Overlapping pair projectors on a graph of eight sites and nine bonds

Each site has d states, and Pᵢⱼ projects two sites on the pair state (i,j) = Σₖ|kk⟩/√d. Enclose the lowest eigenvalue E₀ of
  (a) H = −3P₁₂ − P₁₃ − P₂₄ − 2P₃₄ − P₃₅ − P₄₆ − P₅₆ − 2P₆₇ − 2P₇₈, with d = 4
  (b) H = −P₁₂ − P₁₃ − P₂₄ − P₃₄ − P₃₅ − P₄₆ − P₅₆ − P₆₇ − P₇₈, with d = 5
  (c) H = −3P₁₂ − P₁₃ − 3P₂₄ − 2P₃₄ − 3P₃₅ − P₄₆ − 3P₅₆ − 3P₆₇ − 2P₇₈, with d = 5

Bounds, including intermediate ones, are rounded outwards (lower ones down, upper ones up). Percentages come from the rounded numbers as printed.

(a) Giving each term its own lowest eigenvalue, E₀ ≥ −14. Two projectors that share a site obey PP′P = P/d², so their ranges overlap by 1/d. Divide each bond's coupling into weights w for its two ends. Around one site, Σ wP is then at most the top eigenvalue of the Gram matrix with diagonal w and other entries √(ww′)/d. That matrix is diagonal plus rank one, so a number λ, no less than any w, is at least that eigenvalue if Σ w/(dλ − (d − 1)w) ≤ 1. Split −H into the left sides of
  P₁₂ + (1/2)P₁₃ ≤ 1.06, as 1/1.24 + 0.5/2.74 ≤ 0.9890
  2P₁₂ + P₂₄ ≤ 2.12, as 2/2.48 + 1/5.48 ≤ 0.9890
  (1/2)P₁₃ + (3/2)P₃₄ + P₃₅ ≤ 1.71, as 0.5/5.34 + 1.5/2.34 + 1/3.84 ≤ 0.9951
  (1/2)P₃₄ + (1/2)P₄₆ ≤ 0.625, as 0.5/1 + 0.5/1 = 1
  (1/2)P₄₆ + P₅₆ + (1/2)P₆₇ ≤ 1.13, as 0.5/3.02 + 1/1.52 + 0.5/3.02 ≤ 0.9891
  (3/2)P₆₇ + 2P₇₈ ≤ 2.25, as 1.5/4.5 + 2/3 = 1
So E₀ ≥ −8.895.

For an upper bound, take 3a + b + c with a = (1,2)(3,4)(5,6)(7,8), b = (1,2)(3,4)(5,8)(6,7), c = (1,2)(3,5)(4,6)(7,8). Two such products, drawn together, form loops, and overlap by d^(loops − pairs). Pᵢⱼ multiplies that by 1 if i and j are an odd number of steps apart on a loop, by 1/d if an even number, and by 1/d² if on different loops. So
  ⟨a|H|a⟩ = −(8 + 6/16) = −67/8
  ⟨a|b⟩ = 1/4, ⟨a|H|b⟩ = −(1/4)(10 + 4/16) = −41/16
  ⟨a|c⟩ = 1/4, ⟨a|H|c⟩ = −(1/4)(10 + 4/16) = −41/16
  ⟨b|H|b⟩ = −(7 + 7/16) = −119/16
  ⟨b|c⟩ = 1/16, ⟨b|H|c⟩ = −(1/16)(12 + 2/16) = −97/128
  ⟨c|H|c⟩ = −(7 + 7/16) = −119/16
and ⟨H⟩ = [9·(−67/8) + 6·(−41/16) + 6·(−41/16) − 119/16 + 2·(−97/128) − 119/16]/[9 + 6·(1/4) + 6·(1/4) + 1 + 2·(1/16) + 1] = −7841/904 ≤ −8.6736.

Hence −8.895 ≤ E₀ ≤ −8.6736, a gap of 2.8% of the trial energy's depth below the spectrum's mean (at −7/8).

(b) Term by term, E₀ ≥ −9. Split −H into the left sides of
  P₁₂ + P₂₄ ≤ 1.2, as 1/2 + 1/2 = 1
  P₁₃ + P₃₄ + P₃₅ ≤ 1.4, as 1/3 + 1/3 + 1/3 = 1
  P₄₆ + P₅₆ + (1/2)P₆₇ ≤ 1.26, as 1/2.3 + 1/2.3 + 0.5/4.3 ≤ 0.9859
  (1/2)P₆₇ + P₇₈ ≤ 1.04, as 0.5/3.2 + 1/1.2 ≤ 0.9896
So E₀ ≥ −49/10 = −4.9.

For an upper bound, take a + b + c with a = (1,2)(3,4)(5,6)(7,8), b = (1,2)(3,5)(4,6)(7,8), c = (1,3)(2,4)(5,6)(7,8). So
  ⟨a|H|a⟩ = −(4 + 5/25) = −21/5
  ⟨a|b⟩ = 1/5, ⟨a|H|b⟩ = −(1/5)(6 + 3/25) = −153/125
  ⟨a|c⟩ = 1/5, ⟨a|H|c⟩ = −(1/5)(6 + 3/25) = −153/125
  ⟨b|H|b⟩ = −(4 + 5/25) = −21/5
  ⟨b|c⟩ = 1/25, ⟨b|H|c⟩ = −(1/25)(8 + 1/25) = −201/625
  ⟨c|H|c⟩ = −(4 + 5/25) = −21/5
and ⟨H⟩ = [−21/5 + 2·(−153/125) + 2·(−153/125) − 21/5 + 2·(−201/625) − 21/5]/[1 + 2·(1/5) + 2·(1/5) + 1 + 2·(1/25) + 1] ≤ −4.6750.

Hence −4.9 ≤ E₀ ≤ −4.6750, a gap of 5.2% of the trial energy's depth below the spectrum's mean (at −9/25).

(c) Term by term, E₀ ≥ −21. Split −H into the left sides of
  3P₁₂ + (5/2)P₂₄ ≤ 3.36, as 3/4.8 + 2.5/6.8 ≤ 0.9927
  P₁₃ + (3/2)P₃₄ + (3/2)P₃₅ ≤ 1.93, as 1/5.65 + 1.5/3.65 + 1.5/3.65 ≤ 0.9990
  (1/2)P₂₄ + (1/2)P₃₄ ≤ 0.6, as 0.5/1 + 0.5/1 = 1
  (3/2)P₃₅ + (3/2)P₅₆ ≤ 1.8, as 1.5/3 + 1.5/3 = 1
  P₄₆ + (3/2)P₅₆ + (3/2)P₆₇ ≤ 1.93, as 1/5.65 + 1.5/3.65 + 1.5/3.65 ≤ 0.9990
  (3/2)P₆₇ + 2P₇₈ ≤ 2.18, as 1.5/4.9 + 2/2.9 ≤ 0.9958
So E₀ ≥ −59/5 = −11.8.

For an upper bound, take 2a + b + c with a = (1,2)(3,4)(5,6)(7,8), b = (1,2)(3,5)(4,6)(7,8), c = (1,3)(2,4)(5,6)(7,8). So
  ⟨a|H|a⟩ = −(10 + 11/25) = −261/25
  ⟨a|b⟩ = 1/5, ⟨a|H|b⟩ = −(1/5)(14 + 7/25) = −357/125
  ⟨a|c⟩ = 1/5, ⟨a|H|c⟩ = −(1/5)(14 + 7/25) = −357/125
  ⟨b|H|b⟩ = −(9 + 12/25) = −237/25
  ⟨b|c⟩ = 1/25, ⟨b|H|c⟩ = −(1/25)(18 + 3/25) = −453/625
  ⟨c|H|c⟩ = −(9 + 12/25) = −237/25
and ⟨H⟩ = [4·(−261/25) + 4·(−357/125) + 4·(−357/125) − 237/25 + 2·(−453/625) − 237/25]/[4 + 4·(1/5) + 4·(1/5) + 1 + 2·(1/25) + 1] = −11.07.

Hence −11.8 ≤ E₀ ≤ −11.07, a gap of 7.1% of the trial energy's depth below the spectrum's mean (at −21/25).